Frustration among seven commuting Pauli strings on three qubits

Each site has a spin ½ with Pauli matrices X, Y, Z, and a string is a product of these. Using the relations among its commuting terms, find the lowest eigenvalue E₀ of
  (a) H = 4Z₁Z₂ − 3Z₁Y₃ − 3Z₂Y₃ − 5X₁X₂Z₃ + 3Y₁Y₂Z₃ − 2X₁Y₂X₃ + 4Y₁X₂X₃
  (b) H = −X₁X₂ − X₁X₃ − 2X₂X₃ − 2Y₁Y₂Z₃ − 2Z₁Z₂Z₃ − 2Y₁Z₂Y₃ − 2Z₁Y₂Y₃
  (c) H = −2Z₁Z₂ − Z₁Z₃ + Z₂Z₃ − 2X₁Y₂X₃ − Y₁X₂X₃ − Y₁Y₂Y₃ − X₁X₂Y₃

(a) Give each string the sign that H favours: g₁ = −Z₁Z₂, g₂ = Z₁Y₃, g₃ = Z₂Y₃, g₄ = X₁X₂Z₃, g₅ = −Y₁Y₂Z₃, g₆ = X₁Y₂X₃, g₇ = −Y₁X₂X₃. With the projectors uₖ = (1 − gₖ)/2,
  H = −24 + 8u₁ + 6u₂ + 6u₃ + 10u₄ + 6u₅ + 4u₆ + 8u₇.

Where a product is −1, at least one factor is −1. Among the frustrated products are
  g₁g₂g₃ = (−Z₂Y₃)(Z₂Y₃) = −1, so u₁ + u₂ + u₃ ≥ 1
  g₁g₄g₅ = (Y₁Y₂Z₃)(−Y₁Y₂Z₃) = −1, so u₁ + u₄ + u₅ ≥ 1
  g₂g₅g₆ = (−X₁Y₂X₃)(X₁Y₂X₃) = −1, so u₂ + u₅ + u₆ ≥ 1
  g₃g₄g₆ = (−X₁Y₂X₃)(X₁Y₂X₃) = −1, so u₃ + u₄ + u₆ ≥ 1
With weights 4, 4, 2 and 2 they add up to 8u₁ + 6u₂ + 6u₃ + 6u₄ + 6u₅ + 4u₆ ≥ 12. No coefficient exceeds H's, so E₀ ≥ −24 + 12 = −12.

The strings g₁, g₂ and g₄ are independent, so some state has g₁ = g₂ = g₄ = 1. In it
  g₃ = −g₁g₂ = −1
  g₅ = −g₁g₄ = −1
  g₆ = g₁g₂g₄ = 1
  g₇ = g₂g₄ = 1
It pays for g₃ and g₅, and has energy −24 + 6 + 6 = −12. The bounds meet, so E₀ = −12.

(b) Let g₁ = X₁X₂, g₂ = X₁X₃, g₃ = X₂X₃, g₄ = Y₁Y₂Z₃, g₅ = Z₁Z₂Z₃, g₆ = Y₁Z₂Y₃, g₇ = Z₁Y₂Y₃. Then
  H = −12 + 2u₁ + 2u₂ + 4u₃ + 4u₄ + 4u₅ + 4u₆ + 4u₇.

Among the frustrated products are
  g₁g₄g₅ = (−Z₁Z₂Z₃)(Z₁Z₂Z₃) = −1, so u₁ + u₄ + u₅ ≥ 1
  g₃g₅g₇ = (−Z₁Y₂Y₃)(Z₁Y₂Y₃) = −1, so u₃ + u₅ + u₇ ≥ 1
With weights 2 and 2 they add up to 2u₁ + 2u₃ + 2u₄ + 4u₅ + 2u₇ ≥ 4, so E₀ ≥ −12 + 4 = −8.

The strings g₁, g₂ and g₄ are independent, so some state has g₁ = g₂ = g₄ = 1. In it
  g₃ = g₁g₂ = 1
  g₅ = −g₁g₄ = −1
  g₆ = g₁g₂g₄ = 1
  g₇ = g₂g₄ = 1
It pays for g₅, and has energy −12 + 4 = −8. The bounds meet, so E₀ = −8.

(c) Let g₁ = Z₁Z₂, g₂ = Z₁Z₃, g₃ = −Z₂Z₃, g₄ = X₁Y₂X₃, g₅ = Y₁X₂X₃, g₆ = Y₁Y₂Y₃, g₇ = X₁X₂Y₃. Then
  H = −9 + 4u₁ + 2u₂ + 2u₃ + 4u₄ + 2u₅ + 2u₆ + 2u₇.

Among the frustrated products are
  g₁g₂g₃ = (Z₂Z₃)(−Z₂Z₃) = −1, so u₁ + u₂ + u₃ ≥ 1
  g₁g₆g₇ = (−X₁X₂Y₃)(X₁X₂Y₃) = −1, so u₁ + u₆ + u₇ ≥ 1
With weights 2 and 2 they add up to 4u₁ + 2u₂ + 2u₃ + 2u₆ + 2u₇ ≥ 4, so E₀ ≥ −9 + 4 = −5.

The strings g₁, g₂ and g₄ are independent, so some state has g₁ = g₂ = g₄ = 1. In it
  g₃ = −g₁g₂ = −1
  g₅ = g₁g₄ = 1
  g₆ = −g₂g₄ = −1
  g₇ = g₁g₂g₄ = 1
It pays for g₃ and g₆, and has energy −9 + 2 + 2 = −5. The bounds meet, so E₀ = −5.